Sums of squares for the gap of a qubit chain with a deformed, magnetized cluster state

On an infinite chain with the states |0⟩, |1⟩, Ω has amplitudes ⋯A(s₁)A(s₂)⋯, where
A(0) = [[0,0], [1,1]]
A(1) = [[2,−1], [0,0]]
In H = Σhᵢ, each h projects 3 adjacent sites on the kernel of their density matrix in Ω. Bound the bulk gap Δ.

All bounds are rounded outwards (lower ones down, upper ones up). The percentage width comes from the printed bounds.

The entries of A(s₁)A(s₂)A(s₃) give the 3-site states that occur in Ω:
(1,1): −|100⟩ − 2|101⟩ − 2|110⟩ + 8|111⟩
(1,2): −|100⟩ + |101⟩ − 2|110⟩ − 4|111⟩
(2,1): |000⟩ + 2|001⟩ − |010⟩ + 4|011⟩
(2,2): |000⟩ − |001⟩ − |010⟩ − 2|011⟩
They span 4 of 8 dimensions. Products of length 2 span all 2×2 matrices and 3 sites have exactly 4 zero-energy states. So on any longer stretch those differ only by their end indices, and Ω is the infinite chain's only one. The range of h, split into the parts P that it does not mix, is the orthogonal complement, spanned by these orthogonal vectors (squared norms in brackets):
P₁: φ₁ = |000⟩ + |010⟩ (2)
P₂: φ₂ = 2|001⟩ − |011⟩ (5)
P₃: φ₃ = 2|100⟩ − |110⟩ (5)
P₄: φ₄ = 4|101⟩ + |111⟩ (17)

The transfer map E(X) = ΣA(s)XA(s)ᵀ is [[4,−2,−2,1], [0,0,0,0], [0,0,0,0], [1,1,1,1]] on X₁₁,X₁₂,X₂₁,X₂₂. From x²(x² − 5x + 3) = 0 its top eigenvalue is λ = (5 + √13)/2, with left eigenvector L = [[1,−0.3944], [−0.3944,0.3028]] and right R = diag(1, 0.3028). The next in modulus is 0.697, so the correlation length is 0.549.

Upper bound. Superpose, with phases zˣ = e^(ikx), the states in which site x has B in place of A, where B(0) = e₂₁ + e₂₂, B(1) = 0 in matrix units eᵢⱼ. A term of H feels only the copies with B under it, and each φ contributes (from unrounded λ, L and R, here and below):
φ | N = ⟨φ|BAA + zABA + z²AAB⟩ | tr(N†LNR)/‖φ‖²
φ₁ | ze₂₁ + ze₂₂ | 0.1972
φ₂ | 4ze₂₁ − 2ze₂₂ | 1.042
φ₃ | −2ze₁₁ − 2ze₁₂ | 1.042
φ₄ | −8ze₁₁ + 4ze₁₂ | 4.050
The sum 6.331, over λ³tr(LR) = 86.96, is the energy per site: 0.07280 at k = 0. Less their component 0.0840 along Ω, copies 0,1,2,3 sites apart overlap by 0.0769, 0.0125, 0.00202, 0.000327, and the Fourier sum of all overlaps is the squared norm per site, 0.1067. So Δ ≤ 0.683. The single mode Σₓe^(ikx)(Oₓ − ⟨O⟩)Ω with O = |0⟩⟨0| and k = 0 gives 0.683. Optimizing B on 1, 2, 3, 4, 5, 6 sites (4, 8, 16, 32, 64, 128 parameters, 0.08 s) gives Δ ≤ 0.68053, 0.680382, 0.680372, 0.680371, 0.680371, 0.680371 at k = 0.

A short certificate, checked exactly, is M = 0.5{h₁,h₂} + 0.5{h₂,h₃} + {h₁,h₃} + ΣᵢΣ_P aᵢ(P) Pᵢ ≥ 0, where h = ΣP:
P | a₁, a₂, a₃ | 1 − Σa
P₁ | −0.15, 0.63, −0.15 | 0.67
P₂ | 0.17, 0.3, −0.14 | 0.67
P₃ | −0.14, 0.3, 0.17 | 0.67
P₄ | 0.14, 0.05, 0.14 | 0.67
The anticommutators have total weight 1 at each distance up to 2, as in H², and farther terms commute and have products ≥ 0. So the translates of M add up to at most H² − 0.67H, and Δ ≥ 0.67.

Lower bounds. Let εₘ be the least nonzero level of m consecutive terms with open ends. Terms more than 2 apart commute, so their products are ≥ 0, and ‖h‖ ≤ 1. Squaring the block and adding its translates, as Knabe did, then gives Δ ≥ (mεₘ − 2²)/(m − 2). Gosset and Mozgunov's weights j(m + 1 − j) on the terms give (225/196)(ε₈ − 8/15) at m = 8. More flexibly, a semidefinite program makes Σᵢⱼhᵢhⱼ/(m − |i − j|) − γΣhᵢ/m + Y⊗1 − 1⊗Y ≥ 0 on the block, where Y acts on the excited states of m − 1 terms, within each class of strings that they connect. Over all translates Y cancels and only distant products are missing, so H² ≥ γH and Δ ≥ γ.
m | largest matrix | εₘ ≥ | Knabe | Gosset–Mozgunov | unknowns in Y | γ | seconds
3 | 8 | 0.6622 | none | none | 24 | 0.6718 | 0.04
4 | 16 | 0.6627 | none | none | 112 | 0.67951 | 0.05
5 | 32 | 0.6667 | none | none | 480 | 0.680296 | 0.2
6 | 64 | 0.6697 | 0.00455 | none | 1984 | 0.680361 | 2
7 | 128 | 0.6716 | 0.140 | 0.0317 | – | not run | 0.04
8 | 256 | 0.6729 | 0.230 | 0.160 | – | not run | 0.2

What mattered at m = 6. Each version of that inequality is limited by a worst block state (uncertified), whose products at distance 0, 1, … add up to about the best γ, in units of its energy. With Y = 0 it has 8, 20, 22, 22, 20, 8% of its energy on successive terms, whereas Y forces equal shares.
version | % of its energy in the leading parts of h | products by distance | γ
Y = 0 | P₄: 41, P₂: 25, P₃: 25, P₁: 9 | 1.000, −0.400, 0.005, 0.0003, ≈0, ≈0 | 0.605
no products beyond distance 2 | P₄: 59, P₂: 18, P₃: 18, P₁: 5 | 1.000, −0.331, 0.007 | 0.6759
full | P₄: 60.8, P₂: 17.7, P₃: 17.7, P₁: 3.8 | 1.000, −0.324, 0.004, 0.0003, ≈0, ≈0 | 0.680361
The best trial state puts 3.8, 17.7, 17.7, 60.8% of its energy in P₁, P₂, P₃, P₄.

So 0.680361 ≤ Δ ≤ 0.680371, a width of 0.0015% of the upper bound. A ring of 14 sites has gap 0.680370 (uncertified).